Ground state of 23 particles with the Yukawa repulsion exp(−4r)/r in a hard-walled ball

23 identical classical particles are confined to the ball ρ ≤ 1 in 3 dimensions. Each of the 253 pairs adds v = exp(−4r)/r, with r the straight-line distance. Enclose the lowest energy E₀ over all configurations.

Bounds, including the cost of any other n, are rounded outwards (lower ones down, upper ones up). Gaps come from the printed bounds, and shares of the gap are rounded so that they add up.

The tangent in r² at r = 1.45 gives v ≥ 0.009187 − 0.0033766r² (rounded outwards). All points lie in a ball of squared radius 1, so Σ_pairs r² ≤ 529, and E₀ ≥ 0.53.

The best of 600 numerical descents (point group Td), with its particles grouped by ρ, and with distances and energies from the unrounded positions:
particles | ρ | nearest r | Σv within
1 | 0 | 1 | 0
22 | 1 | 0.74 to 0.77 | 3.542
Pairs between rows add 0.403. The total, verified and rounded up, gives E₀ ≤ 3.945.

Let K(x, x′) = Σ_m K_m(ρ, ρ′) P_m(cos γ), with Legendre polynomials of the angle γ at the centre. If each K_m is a positive semidefinite form in a few functions of ρ, then Σ_ij K, with i = j included, is a sum of squares. Subtracting it and sharing the one-body terms among the pairs gives E₀ ≥ 253 min [v − 2K(x, x′) + W(x) + W(x′)] with W = −K(x, x)/22. With functions adapted to the trial configuration above, a semidefinite program picks K at sampled positions, and the minimum is then bounded rigorously on small cells that cover all positions. Its dual, the relaxed optimum, is a pair distribution that no configuration need have. The table gives its (uncertified) particle count and mean ρ in zones cut midway between the rows above, omitting zones with under 0.01 and merging neighbours whose means nearly coincide. Gaps are relative to 23a|v′(a)| = 6.32, with a = 0.742 the median nearest distance.
functions for m = 0, 1, … | relaxed optimum | lower bound | gap | seconds
3 1 1 1 | 23 at 1 | 2.33 | 26% | 4.2
4 2 2 1 1 1 | 1 at ≈0, 22 at 1 | 3.649 | 4.7% | 4.4
5 3 2 2 2 1 1 | 1 at ≈0, 22 at 1 | 3.837 | 1.7% | 4.6
5 4 3 3 2 2 1 1 1 0 1 | 1 at ≈0, 22 at 1 | 3.878 | 1.1% | 4.7
6 4 4 3 3 2 3 2 2 1 1 1 1 | 1 at ≈0, 22 at 1 | 3.887 | 0.92% | 4.8

A harmonic costs nothing on a thin shell where its own sum vanishes. On the trial's largest row, the unrounded angles give Σ_ij P_m(cos γ) = 0, 0, 0.09, 0.04, 0, 0.07, 9.06, 82.63, 62.72, 1.94, 3.22, 11.1 for m = 1 to 12. Of the best kernel's gap of 0.058 (with shares from unrounded values), 39% is the trial's Σ_ij K, led by m = 7 (25%) and m = 3 (6%). Passing from sampled positions to whole cells loses 5%, and the rest is pairs above the minimum.

The number n of particles with ρ < 0.5 is 1 in the trial and 1 in the best kernel's relaxed optimum. Once n is fixed, pairs with two, one or no particles there can have separate minima. For n = 1 a new kernel gives 22 × 0.0125052 + 231 × 0.0156403 ≥ 3.888. One more kernel is made for n = 0 and one for n = 2 to 23 together (15 s in all), and each n takes the best bound from any kernel, the earlier ones included:
n | E, at least
0 | 4.014
1 | 3.888
2 | 4.101
3 | 4.365
4 to 23 | 4.646
Every ground state thus has n = 1, and any other n costs at least 0.069 more. In all, 3.888 ≤ E₀ ≤ 3.945, a gap of 0.90% against the tangent's 54%.